Is there a bond in the 2sσ state of BLi⁷⁺?

An electron in ℝ³ has H = −½Δ − 5/r_A − 3/r_B in atomic units, with A and B fixed R apart. In ξ = (r_A+r_B)/R and η = (r_B−r_A)/R, the level that becomes 2s in the united atom, 2sσ, has axial angular momentum m = 0, one node in ξ and no node in η. With its energy E(R), does W = E + 15/R have a well, or dip under its limit at infinite R?

Bounds are rounded outwards (lower ones down, upper ones up), with distances after "good to" rounded up. The percentage and the limit on t come from the printed numbers, and are rounded down.

At large R, 2sσ becomes A's n = 2 parabolic state with n₁ = 1, n₂ = 0, at −25/8. There W ≈ −25/8 + 12/R + 9/(5R²) − 18/(25R³) (uncertified), which repels at long range through the charges 3 and 4 of the fragments.

With E = −2p²/R², 2r_Ar_B(H−E) is the sum of X = −∂(ξ²−1)∂ + p²(ξ²−1) − 8Rξ on ξ > 1 and Y = −∂(1−η²)∂ + p²(1−η²) − 2Rη on |η| < 1. X's second eigenvalue α and Y's lowest β grow with p and cancel at the level, so 2sσ lies above a trial energy exactly when α + β > 0 there. On Laguerre and Legendre series, X and Y are diagonal plus a sum of squares. Dropping the squares beyond a cut gives exact floors under α and β, and zeroing the coefficients beyond it gives ceilings. At R = 30, cuts at N Laguerre and L Legendre terms give:
N | L | W ≥ | W ≤ | above −25/8?
3 | 10 | −3.584 | −2.409 | undecided
3 | 12 | −3.142 | −2.592 | undecided
3 | 14 | −2.869 | −2.678 | yes
3 | 16 | −2.761 | −2.711 | yes
3 | 18 | −2.731 | −2.720 | yes
3 | 20 | −2.725 | −2.722 | yes

By the virial theorem the product RE falls as R grows, with slope −⟨−½Δ⟩. So a floor under E at R keeps W ≥ −25/8 inwards as far as (RE + 15)/(−25/8). From R = 30:
E(30) ≥ −3.23, so RW ≥ 30×(−3.23) + 15 = −81.9, good to 26.3.
E(26.3) ≥ −3.24, so RW ≥ 26.3×(−3.24) + 15 = −70.212, good to 22.5.
E(22.5) ≥ −3.26, so RW ≥ 22.5×(−3.26) + 15 = −58.35, good to 18.7.
E(18.7) ≥ −3.29, so RW ≥ 18.7×(−3.29) + 15 = −46.523, good to 14.9.
E(14.9) ≥ −3.32, so RW ≥ 14.9×(−3.32) + 15 = −34.468, good to 11.1.
E(11.1) ≥ −3.39, so RW ≥ 11.1×(−3.39) + 15 = −22.629, good to 7.3.
E(7.3) ≥ −3.51, so RW ≥ 7.3×(−3.51) + 15 = −10.623, good to 3.4.
E(3.4) ≥ −3.88, so RW ≥ 3.4×(−3.88) + 15 = 1.808, which isn't negative.
These 8 steps (60 ms) prove W ≥ −25/8 for all R ≤ 30. They exclude neither a well above −25/8 nor one beyond 30. The 12/R alone would allow steps of 12/(25/8) ≈ 3.84; the first is 3.7, and the shortest but the last 3.7.

At R = 30, E ≤ −3.2230 lies at least 0.098 under −25/8, which is at least 19.6% of the repulsion 15/30. Multiplying both charges by t and dividing R by t multiplies E by t² and the repulsion by t³, so 2sσ would dip under its limit for t < 0.196.